Moment hierarchy for the spin-2 Heisenberg model on a 2/9-depleted body-centred cubic lattice, J = (1, 1, 1)

Spins 2 sit on an infinite body-centred cubic lattice with 2/9 of its sites removed. Its 3D cell has seven sites (A, B1 to B4, C1, C2), and B4(0,1,0) is B4 shifted by (0,1,0) cells. Each cell's 20 bonds form three symmetry classes:
class 1, J₁ = 1: B1–B4(0,1,0), B1–B4(1,1,0), B2–B3(0,0,−1), B2–B3(1,0,−1) (making chains)
class 2, J₂ = 1: A–B1, A–B1(1,0,0), A–B2, A–B2(1,0,0), A–B3, A–B3(1,0,0), A–B4, A–B4(1,0,0) (making one-dimensional strands)
class 3, J₃ = 1: B1–C1, B1–C1(−1,0,0), B2–C1, B2–C1(−1,0,0), B3–C2, B3–C2(−1,0,0), B4–C2, B4–C2(−1,0,0) (making one-dimensional strands)
H = Σ J Sᵢ·Sⱼ counts each bond once, with ħ = 1. Bound the ground-state energy per site, e.

Bounds and proved ranges are rounded outwards (lower ends down, upper ends up). Gaps and percentages come from the printed numbers.

Let c₁, c₂, c₃ be the means of ⟨S·S⟩ over each class. Then e = (4/7)c₁ + (8/7)c₂ + (8/7)c₃. Squares give a first bound. Their four-spin terms cancel by S×S = iS, and an unbonded pair is given its extreme S·S.
Let S be A's spin, and L₂ the sum over B1, B1(1,0,0), B2, B2(1,0,0), B3, B3(1,0,0), B4, B4(1,0,0). For U = −17S − 2L₂ + iS×L₂ and V = 34 + S·L₂,
  0 ≤ U†·U + V² = 2890 + 165S·L₂ + 10L₂².
On average S·L₂ = 8c₂ and L₂² ≤ 272, so 1320c₂ ≥ −5610.
Let S be B1's spin, and L₁ the sum over B4(0,1,0), B4(1,1,0), L₂ the sum over A, A(−1,0,0) and L₃ the sum over C1, C1(−1,0,0). For U = −10.4 S − 1.4 L₁ − 1.4 L₂ − 2L₃ + iS×(0.7 L₁ + 0.7 L₂ + L₃) and V = 20.8 + S·(0.7 L₁ + 0.7 L₂ + L₃),
  0 ≤ U†·U + V² = 1081.6 + 70.35 S·L₁ + 70.35 S·L₂ + 99S·L₃ + 4.9 L₁² + 9.8 L₁·L₂ + 14L₁·L₃ + 4.9 L₂² + 14L₂·L₃ + 10L₃².
On average S·L₁ = 2c₁, S·L₂ = 2c₂, S·L₃ = 2c₃, L₁² ≤ 20, L₁·L₂ ≤ 16, L₁·L₃ ≤ 16, L₂² ≤ 20, L₂·L₃ ≤ 16 and L₃² ≤ 20, so 140.7 c₁ + 140.7 c₂ + 198c₃ ≥ −2082.4.
Let S be C1's spin, and L₃ the sum over B1, B1(1,0,0), B2, B2(1,0,0). For U = −9S − 2L₃ + iS×L₃ and V = 18 + S·L₃,
  0 ≤ U†·U + V² = 810 + 85S·L₃ + 10L₃².
On average S·L₃ = 4c₃ and L₃² ≤ 72, so 340c₃ ≥ −1530.
Multiplying by 4329/10000000, 0.004061 and 4981/5000000 and adding gives e ≥ −12.40939 + R, with the remainder R = 0.00005 c₁ + 0.00005 c₂ + 0.00008 c₃ (rounded away from zero). Since c₁ ≥ −6, c₂ ≥ −6 and c₃ ≥ −6, R ≥ −0.00108. So e ≥ −12.4105.

Any state bounds e from above. These repeat a unit along the given cell vectors, perhaps with commuting or disjoint gates on top, so that interval arithmetic can evaluate them on the infinite lattice.
optimized unit | repeated by | e ≤
14 unentangled spins | (1,1,−1) (1,0,0) (0,1,1) | −11.4285
14 spins with 40 commuting gates exp(−iθSᶻSᶻ), one a bond, in local axes | (1,1,−1) (1,0,0) (0,1,1) | −11.9264
four 6-site and one 4-site cluster | (2,0,0) (1,−1,−1) (0,1,−1) | −11.6628
four 6-site and one 4-site cluster joined by 14 2-site gates | (2,0,0) (1,−1,−1) (0,1,−1) | −11.7677

The matrix ⟨P†Q⟩ over any list of operators is positive semidefinite in every state. A ground state averaged over symmetries keeps its energy, so entries can be equated under translations and 8 point operations, and many vanish or coincide by spin symmetries and time reversal. Optimizing over the remaining entries, or moments, is a semidefinite program, whose dual certificate is verified in interval arithmetic. Lists are centred on A, B1 and C1, with 1 included, and reach is the sum of an operator's sites' distances from the centre, in bonds. For example, with A, B1, B2 as sites 0 to 2, the matrix's real part, summed over components, includes
P \ Q | S₀ | S₁ | S₂ | iS₀×S₁ | iS₀×S₂
S₀ | 6 | c₂ | c₂ | −c₂ | −c₂
S₁ | c₂ | 6 | ⟨S₁·S₂⟩ | c₂ | 0
S₂ | c₂ | ⟨S₁·S₂⟩ | 6 | 0 | c₂
iS₀×S₁ | −c₂ | c₂ | 0 | 36 − c₂ − ⟨(S₀·S₁)²⟩ | 6⟨S₁·S₂⟩ − Re⟨(S₀·S₁)(S₀·S₂)⟩
iS₀×S₂ | −c₂ | 0 | c₂ | 6⟨S₁·S₂⟩ − Re⟨(S₀·S₁)(S₀·S₂)⟩ | 36 − c₂ − ⟨(S₀·S₂)²⟩

rung | operators added (how many at each centre) | moments | e ≥ | relative gap to −11.9264 | uncertified c₁, c₂, c₃ | seconds
1 | Sᵢ to reach 1 (9+7+5) | 18 | −17.1429 | 44% | −6.000, −6.000, −6.000 | <0.1
2 | Sᵢ to reach 2 (29+24+16) | 77 | −17.1429 | 44% | −6.000, −6.000, −6.000 | <0.1
3 | Sᵢ·Sⱼ on bonds to reach 1 (8+6+4) | 99 | −17.1429 | 44% | −6.000, −6.000, −6.000 | <0.1
4 | Sᵢ×Sⱼ on bonds to reach 1 (8+6+4) | 99 | −12.3999 | 4.0% | −4.339, −4.264, −4.416 | <0.1
5 | rank-2 SᵢSⱼ on bonds to reach 1 (8+6+4) | 99 | −12.3999 | 4.0% | −4.339, −4.264, −4.416 | <0.1
6 | products of spins two steps apart to reach 2 (144+96+51) | 946 | −12.1629 | 2.0% | −4.229, −4.165, −4.363 | 0.6
7 | three-spin products to reach 2 (112+60+24) | 1241 | −12.1550 | 1.9% | −4.217, −4.168, −4.359 | 2
8 | Sᵢ to reach 3 (69+58+44); Sᵢ·Sⱼ on bonds to reach 3 (48+36+24); Sᵢ×Sⱼ on bonds to reach 3 (48+36+24); rank-2 SᵢSⱼ on bonds to reach 3 (48+36+24) | 3509 | −12.1057 | 1.5% | −4.197, −4.158, −4.336 | 16
Rank 2 is the symmetric traceless part of the tensor product, and pairs two steps apart get all three products. Three-spin products live on connected triples, as Sᵢ(Sⱼ·Sₖ) and Sᵢ·(Sⱼ×Sₖ). The levels of an eight-arm star require 8c₂ ≥ −34, but rungs 1, 2, 3, 4 and 5 have −48.000, −48.000, −48.000, −34.112 and −34.112. Rung 6 has −33.320.

Starting from rung 7's −12.1550, each group of operators is either dropped or extended by one shell, and the extensions' gains were used to choose rung 8:
operators | e ≥ if dropped | next reach (how many) | moments | e ≥ if extended
Sᵢ | −12.3331 | 3 (69+58+44) | 2708 | −12.1142
Sᵢ·Sⱼ on bonds | −12.1717 | 3 (48+36+24) | 1785 | −12.1535
Sᵢ×Sⱼ on bonds | −12.1877 | 3 (48+36+24) | 2289 | −12.1216
rank-2 SᵢSⱼ on bonds | −12.1550 | 3 (48+36+24) | 2753 | −12.1550
products of spins two steps apart | −12.3369 | not run | – | –
three-spin products | −12.1629 | not run | – | –
Dropping products of spins two steps apart costs most, 0.1819 or 80% of that rung's gap. Of the extensions that were run, that of Sᵢ gains most, 0.0408 or 18% of that rung's gap. Adding Sᵢ×Sⱼ on bonds gained 4.743 at first, but only 0.0327 of that is lost by dropping them now.

Rung 8 raises the −12.4105 worked out above to −12.1057, with a separate certificate that isn't printed. So −12.1057 ≤ e ≤ −11.9264, which is 0.4979 to 0.6772 below the unentangled state's −11.4285. Quantum Monte Carlo on 1120 sites at temperature 1/20 gives an uncertified −12.0239 ± 0.0023, 46% of the way from the lower bound to the upper. Minimizing and maximizing a mean under rung 7 and e ≤ −11.9264 bounds it too.
symmetry-averaged mean | rung 8, uncertified | best trial state | proved range
c₁ | −4.197 | −4.159 | −4.553 to −3.611
c₂ | −4.158 | −4.117 | −4.244 to −3.878
c₃ | −4.336 | −4.239 | −4.470 to −4.036
S·S on A–C1 (2 steps) | 3.934 | not run | ≥ 3.374
S·S on A–A(1,0,0) (2 steps) | 3.905 | not run | ≥ 2.872
S·S on A–B1(−1,0,0) (3 steps) | −3.836 | not run | −4.360 to −2.731
S·S on A–C1(0,−1,0) (3 steps) | −3.834 | not run | not run
S·S on A–A(2,0,0) (4 steps) | 3.907 | not run | not run

At other values of J₂, rung 7 and a state with commuting gates, its repeating unit and angles chosen afresh for each row, give these bounds, beside the rung's uncertified means:
J₂ | e ≥ | e ≤ | relative gap | c₁ | c₂ | c₃ | S·S on A–C1
0.25 | −8.6170 | −8.4294 | 2.2% | −4.31 | −4.04 | −4.37 | 3.87
0.5 | −9.7849 | −9.5854 | 2.1% | −4.27 | −4.12 | −4.37 | 3.91
0.75 | −10.9665 | −10.7526 | 2.0% | −4.24 | −4.15 | −4.36 | 3.92
1.25 | −13.3478 | −13.1046 | 1.9% | −4.20 | −4.18 | −4.35 | 3.93
1.5 | −14.5437 | −14.2860 | 1.8% | −4.18 | −4.19 | −4.35 | 3.93
2 | −16.9419 | −16.6560 | 1.7% | −4.16 | −4.20 | −4.34 | 3.93